Six protons and seven neutrons in the 0f7/2 shell with a delta force: bounds on the lowest I = 13/2, T = 1/2 level

Six protons and seven neutrons occupy one j = 7/2 orbit, a finite basis of 16 states, as in the simplest model of ⁵³Fe on a ⁴⁰Ca core. In MeV,
H = −2 n₀ − 1.57 n₁ − 0.48 n₂ − 0.74 n₃ − 0.23 n₄ − 0.7 n₅ − 0.12 n₆ − 1.22 n₇,
where n_J counts the pairs of angular momentum J = 0, …, 7 (isospin 1 for even J, 0 for odd). The pair energies are those of an attractive contact force whose spin-triplet strength is 1.5 times its singlet strength, scaled and rounded. Bound E, the lowest of the two levels with total spin I = 13/2 and isospin T = 1/2.

Bounds are rounded outwards (lower ones down, upper ones up), and the certificate's collected terms down. Gaps and percentages come from the printed numbers.

⟨H⟩ depends only on the mean n_J ≥ 0, so minimizing it under any conditions that every state obeys bounds E from below. There are 13·12/2 = 78 pairs, so E ≥ 78·(−2) = −156. Written as a sum over pairs, T² fixes Y = n₀ + n₂ + n₄ + n₆ at T(T + 1)/2 + 3·13·11/8 = 54. Likewise I² fixes X = 2 n₁ + 6 n₂ + 12 n₃ + 20 n₄ + 30 n₅ + 42 n₆ + 56 n₇ at I(I + 1) + 13·11·j(j + 1) = 195/4 + 9009/4 = 2301. These sum rules give −94.45, at n₀ = 437/14, n₆ = 319/14 and n₇ = 24.

The square of the rank-k multipole operator (k = 2, …, 7) can't be negative. Recoupled into pairs, it is G_k = 13 + 2 Σ R_k(J) n_J ≥ 0, with R_k(J) = −8(−1)^J{7/2 7/2 J; 7/2 7/2 k} (a 6j symbol). The isovector one (k ≥ 1) is G′_k = 39 + 2 (Σ_(J even) − 3 Σ_(J odd)) R_k(J) n_J ≥ 0. The three holes form pairs too. In a channel of w = 2J + 1 (singlet) or 3(2J + 1) (triplet) states, reordering the operators counts h_J = n_J + w(1 − 2·13/16) ≥ 0 of them, so n₀ ≥ 15/8, n₁ ≥ 15/8, n₂ ≥ 75/8, n₃ ≥ 35/8, n₄ ≥ 135/8, n₅ ≥ 55/8, n₆ ≥ 195/8 and n₇ ≥ 75/8. The SO(5) quasi-spin Casimir gives n₀ = [(13 − v)(9 − v)/4 + t(t + 1) − 3/4]/8 at seniority v and reduced isospin t. State counting allows (v, t) = (3, 1/2), so n₀ = 15/8.

Of these 22 inequalities the minimum violates 14. Each step imposes the violated one that raises the bound most. Only the closest runners-up are named, and bounds come from the unrounded minima.
1. Imposing n₀ ≤ 15/8 gives E ≥ −51.61, at n₀ = 15/8, n₂ ≈ 34.23, n₆ = 859/48 and n₇ = 24. In its place, G′₃ (which was −77) would give −68.77, G₇ (which was −50) would give −69.60 and G₅ (which was −54) would give −70.17.
2. Imposing n₅ ≥ 55/8 gives E ≥ −46.25, at n₀ = 15/8, n₂ ≈ 29.26, n₅ = 55/8, n₆ = 823/36 and n₇ = 137/8. In its place, n₃ ≥ 35/8 would give −47.59, G₆ (which was −6.9) would give −48.05 and n₄ ≥ 135/8 would give −49.76.
3. Imposing n₃ ≥ 35/8 gives E ≥ −42.22, at n₀ = 15/8, n₂ = 287/12, n₃ = 35/8, n₅ = 55/8, n₆ = 677/24 and n₇ = 51/4. In its place, G′₄ (which was −18) would give −44.06.
4. Imposing n₄ ≥ 135/8 gives E ≥ −40.37, at n₀ = 15/8, n₂ = 653/48, n₃ = 35/8, n₄ = 135/8, n₅ = 55/8, n₆ ≈ 21.65 and n₇ = 51/4. In its place, G₄ (which was −14) would give −40.51.
5. G′₁ = 39 − (126 n₀ − 354 n₁ + 102 n₂ − 234 n₃ + 46 n₄ − 18 n₅ − 42 n₆ + 294 n₇)/63 is −26 there. Imposing G′₁ ≥ 0 gives E ≥ −40.01, at n₀ = 15/8, n₁ ≈ 1.8924, n₂ = 689/64, n₃ = 35/8, n₄ = 135/8, n₅ = 55/8, n₆ ≈ 24.4844 and n₇ ≈ 10.8576. In its place, n₁ ≥ 15/8 would give −40.01.
Now all 22 hold. For a certificate, subtract the conditions with rounded multipliers, collect terms, and give all 78 pairs the lowest coefficient:
H ≥ H − 1.46 (15/8 − n₀) − 0.68852 h₅ − 0.76519 h₃ − 0.11 h₄ − 0.013854 G′₁ − 1.1538 (Y − 54) − 0.0091204 (X − 2301)
≥ 89.9509 − 1.6661 n₀ − 1.6661 n₁ − 1.6661 n₂ − 1.6661 n₃ − 1.6661 n₄ − 1.6661 n₅ − 1.6661 n₆ − 1.6661 n₇
≥ 89.9509 − 78·1.6661 ≥ −40.01.
Leaving out one group at a time, the linear program falls to −41.75 without seniority, to −41.23 without the hole pairs and by just 0.003 (before rounding) without the G′_k, and can spare the even-rank G_k or the odd-rank G_k.

Trial states in this sector bound E from above. One of greatest G₂, with n_J ≈ 1.88, 1.88, 9.38, 4.95, 18.01, 6.90, 24.74, 10.27, gives E ≤ −39.33. The best I = 13/2, T = 1/2 vector in 6 determinants (30 ms), with n_J ≈ 1.88, 1.88, 9.38, 4.68, 18.31, 7.10, 24.44, 10.34, gives E ≤ −39.38. The best vector's excess of 0.63 MeV over −40.01 comes from the certificate's terms (multiplier times value in the unrounded state), led by 0.76519·0.307 for h₃ (37%), 0.68852·0.229 for h₅ (25%), 0.11·1.43 for h₄ (25%) and 0.013854·4.70 for G′₁ (10%). The other 3% is rounding.

For O of the form a†a†a† (T1) or a†a†a (T2), the three-body terms of O†O + OO† ≥ 0 cancel, which leaves 37 matrix conditions on the n_J, of size ≤ 8. Step 5 violates three, above all T2 at rank 5/2 and isospin 3/2. That one implies −25 n₀ + 120 n₁ − 18 n₂ + 85 n₃ + 10 n₅ + 32 n₆ − 112 n₇ ≥ 0, where step 5 has −5.5, and this cut alone gives −40.01. With all 37, a minimum (uncertified) has n_J ≈ 1.88, 2.00, 10.61, 4.38, 16.88, 6.88, 24.64, 10.75.
conditions | E ≥ | gap | time
sum rules | −94.45 | 2929% | <1 ms
linear program | −40.01 | 34% | 3 ms
+ T1 | −40.01 | 34% | 30 ms
+ T2 | −39.99 | 32% | 60 ms
Gaps to the upper bound are shares of the 1.88 MeV spread of the pair energies. So −39.99 ≤ E ≤ −39.38 MeV, with the lower bound from the T2 row, whose own certificate isn't printed.

Nearby spins have these numbers of levels, two lower bounds and upper bound.
I | levels | linear program | + T1, T2 | E ≤
5/2 | 2 | −40.28 | −40.28 | −39.80
7/2 | 3 | −41.90 | −41.90 | −41.48
9/2 | 2 | −40.18 | −40.18 | −40.02
11/2 | 2 | −40.11 | −40.11 | −39.62
13/2 | 2 | −40.01 | −39.99 | −39.38
15/2 | 1 | −39.86 | −39.85 | −39.41
17/2 | 1 | −39.69 | −39.69 | −39.11
19/2 | 1 | −39.50 | −39.50 | −39.49
The lowest T = 1/2 level lies at or below −41.48. Run on all 10 possible spins, listed or not, the linear program proves that it has I = 7/2, the least bound among the rest being −40.33 at I = 1/2.